Boundary terms in a cluster bound for the periodic Anderson model on the two-leg ladder at n = 2

Spin-½ electrons move on an infinite one-dimensional lattice with sites A and B in each cell. Each site i also has a second orbital, labelled i′. Each cell's bonds, with the far end's cell offset in brackets, are of two types:
  α (legs): A–A(1), B–B(1), with t = 1
  β (rungs): A–B, with t = 0.7
Each site has three bonds.

  H = −Σ_bonds t T_ij + Σ_sites [U₂ d_i′ + ε′ n_i′ − v T_ii′],

with T_ij = Σ_σ (c†_iσ c_jσ + h.c.), n_i = n_i↑ + n_i↓ and d_i = n_i↑ n_i↓. Here U₂ = 8, ε′ = −2 and v = 2. There are n = 2 electrons per site, or 4 per cell, and e is the ground-state energy per site.

Take the cluster A0 B0 A1, with sites numbered 1 to 3 in that order. Sites are named by position, so B1 is site B of cell 1. Which equalities between the means of equivalent operators raise its lower bound on e most, starting from equal weights?

Bounds are rounded outwards (lower ones down, upper ones up). Gaps and percentages come from the printed numbers.

Averaging a ground state over the lattice's symmetries keeps its energy and gives equivalent terms equal means. All sites are equivalent. So if a cluster operator h has the same total coefficient, for each type of term, as one cell of H − μ Σ (n_i + n_i′), then 2e − 4μ = ⟨h⟩, which is at least the lowest level λ of h over all sectors of particle number and Sᶻ. Each bound has its own best μ, and a cluster's means refer to a mixture of the lowest states of h with the right density. The cluster has the bonds α 13, β 12. Equal weights give
  h = −(4/3)(T_11′ + T_22′ + T_33′) − 2 T_13 − 0.7 T_12 + (16/3)(d_1′ + d_2′ + d_3′) − (4/3)(n_1′ + n_2′ + n_3′) − μ[(2/3)(n_1 + n_1′ + n_2 + n_2′ + n_3 + n_3′)],
and e ≥ −5.5467 at μ ≈ 0.00. The largest sector has 400 states. Some of the means that should agree are (uncertified)
  d_1′ 0.048, d_2′ 0.071, d_3′ 0.050;
  n_1′ 0.920, n_2′ 0.828, n_3′ 0.916;
  T_11′ 1.056, T_22′ 1.737, T_33′ 1.100;
  n_1 1.076, n_2 1.172, n_3 1.089.

Upper bounds come from trial states. Uncorrelated sites, filled at random so as to minimize just the on-site terms, have energy about −4.6468. A Hartree–Fock state in a doubled cell (local spins up to 0.29 per orbital, hardly any net spin) gives e ≤ −4.6104. Matrix-product states of bond dimension 16, 40 and 100 give e ≤ −4.8943, −4.9673 and −4.9718. A gap is the distance from a lower bound to −4.9718, relative to the energy −4.6468 + 4.9718 = 0.3250 gained over the uncorrelated sites.

If operators F and G are equivalent in the lattice, a multiple of F − G may be added to h, and the best one forces ⟨F⟩ = ⟨G⟩. We write S_i for the spin at i, X_ij = Σ_σ (c†_iσ c_jσ + h.c.) n_i,−σ and Y_ij = Σ_σ (c†_iσ c_jσ + h.c.)(n_i,−σ − n_j,−σ)². For the five types of operator whose means disagree most, among simple ones on up to three orbitals, imposing just the most violated relation gives
  Y_22′ − Y_11′, with mean 0.891: e ≥ −5.3565;
  n_1′ T_22′ − n_2′ T_11′, with mean 0.723: e ≥ −5.4617;
  T_22′ − T_11′, with mean 0.681: e ≥ −5.4205;
  n_3′ T_22′ − n_2′ T_33′, with mean 0.680: e ≥ −5.4789;
  n_1 T_22′ − n_2 T_11′, with mean 0.633: e ≥ −5.4919.
Each step below makes such trials and keeps the best, reoptimizing all coefficients. An arrow is a translation, and ~ another symmetry.
step | F | G | their sites | ⟨F⟩, ⟨G⟩ before | both after | lower bound | its rise as a share of the starting gap
1 | Y_22′ | Y_11′ | B0 ~ A0 | 1.699, 0.808 | 1.212 | −5.3565 | 33%
2 | n_2′ S_1·S_1′ | n_1′ S_2·S_2′ | B0 A0 ~ A0 B0 | −0.265, −0.438 | −0.283 | −5.3203 | 6.3%
3 | Y_33′ | Y_22′ | A1 ~ B0 | 1.222, 1.141 | 1.171 | −5.3162 | 0.7%
4 | n_3′ T_22′ | n_2′ T_33′ | A1 B0 ~ B0 A1 | 1.250, 1.182 | 1.222 | −5.3148 | 0.2%
5 | n_1 T_1′2 | n_2 T_12′ | A0 B0 ~ B0 A0 | −0.119, −0.230 | −0.180 | −5.3136 | 0.2%
6 | X_2′2 | X_3′3 | B0 ~ A1 | 0.533, 0.478 | 0.506 | −5.3116 | 0.3%
7 | n_3 S_1·S_1′ | n_1 S_3·S_3′ | A1 A0 ~ A0 A1 | −0.369, −0.429 | −0.395 | −5.3060 | 1.0%
8 | n_3 T_11′ | n_1 T_33′ | A1 A0 ~ A0 A1 | 1.637, 1.560 | 1.588 | −5.3033 | 0.5%
9 | n_1′ d_2 | n_2′ d_1 | A0 B0 ~ B0 A0 | 0.283, 0.230 | 0.245 | −5.2992 | 0.7%

At step 2 the largest mismatch, 0.208 between n_2 S_1·S_1′ and n_1 S_2·S_2′, would have gained 0.0203, against 0.0362 for the one kept. Steps 1, 2, 3, 4, 5, 6, 7, 8 and 9 bring in operators that h did not contain. Rounded to three decimals, the final certificate, at μ = 0.441, adds to h
  0.775(Y_22′ − Y_11′) + 1.28(n_2′ S_1·S_1′ − n_1′ S_2·S_2′) + 0.506(Y_33′ − Y_22′) + 0.05(n_3′ T_22′ − n_2′ T_33′) + 0.043(n_1 T_1′2 − n_2 T_12′) + 0.189(X_2′2 − X_3′3) + 0.52(n_3 S_1·S_1′ − n_1 S_3·S_3′) + 0.083(n_3 T_11′ − n_1 T_33′) + 0.338(n_1′ d_2 − n_2′ d_1).
With 0, 1, 2, … electrons the lowest levels are about 0.00, −3.41, −7.05, −9.73, −11.88, −12.363, −12.362, −12.362, −12.02, −8.70, −4.92, −0.14, 4.47. The proved minimum gives e ≥ [−12.3629 + 0.441 × 4]/2 ≥ −5.2995. A separate certificate, not shown, has less rounded coefficients, and its own minimum over all particle numbers gives −5.2992.

Optimizing the weights of H's terms imposes 8 relations and gives −5.2918. Whole families (on any orbitals, primed or not), with P_ij = c†_i↑ c†_i↓ c_j↓ c_j↑ + h.c., S_ij = ½ c†_i σ c_j + h.c. (σ being the Pauli matrices) and R_kij = c†_k↑ c†_k↓ (c_i↓ c_j↑ + c_j↓ c_i↑) + h.c., add to that:
family | more relations | lower bound | share of that gap closed
+ S_k·S_ij | 18 | −5.2844 | 2.3%
+ n_k S_i·S_j | 18 | −5.2848 | 2.2%
+ S_i·S_j | 5 | −5.2856 | 1.9%
+ d_k S_i·S_j | 18 | −5.2861 | 1.8%
+ X_ij | 16 | −5.2866 | 1.6%
+ d_k T_ij | 18 | −5.2883 | 1.1%
+ n_i d_j | 16 | −5.2885 | 1.0%
+ n_i n_j | 5 | −5.2891 | 0.8%
+ n_k T_ij | 18 | −5.2892 | 0.8%
+ n_k n_i n_j | 6 | −5.2895 | 0.7%
+ d_i | 2 | −5.2902 | 0.5%
+ R_kij | 18 | −5.2904 | 0.4%
+ P_ij | 5 | −5.2905 | 0.4%
+ Y_ij | 5 | −5.2905 | 0.4%
+ d_i d_j | 5 | −5.2909 | 0.3%
+ T_ij | 3 | −5.2915 | 0.1%
+ the families on up to two orbitals together | 62 | −5.2792 | 3.9%
The first eight families' largest mismatches at the optimized weights are S_2′·S_23 0.086 against S_3′·S_23 −0.006; n_2 S_1·S_1′ −0.372 against n_1 S_2·S_2′ −0.587; S_1·S_1′ −0.333 against S_2·S_2′ −0.520; d_2 S_1·S_1′ −0.051 against d_1 S_2·S_2′ −0.142; X_22′ 0.922 against X_11′ 0.825; d_1 T_22′ 0.376 against d_2 T_11′ 0.227; n_2 d_1 0.295 against n_1 d_2 0.180; n_2 n_2′ 0.826 against n_1 n_1′ 0.801.
The last row took 8 s from a warm start, and the nine chosen relations reach 93% of its gain over their starting point.

The gap 0.3074 of the best bound splits among the terms of H by the difference of their uncertified means:
term | coefficient per site | mean in the bound | in the best trial state | part of the gap
d_i′ | 8 | 0.06055 | 0.06890 | 0.067
n_i′ | −2 | 0.87244 | 0.84493 | 0.055
T_ii′ | −2 | 1.38558 | 1.60687 | −0.443
T_ij on α bonds | −1 | 1.11545 | 0.50619 | 0.609
T_ij on β bonds | −0.35 | 0.37711 | 0.32383 | 0.019

Result: −5.2792 ≤ e ≤ −4.9718, a gap of 95%. The lower bound comes from adding the families on up to two orbitals together, by a separate certificate that is not shown.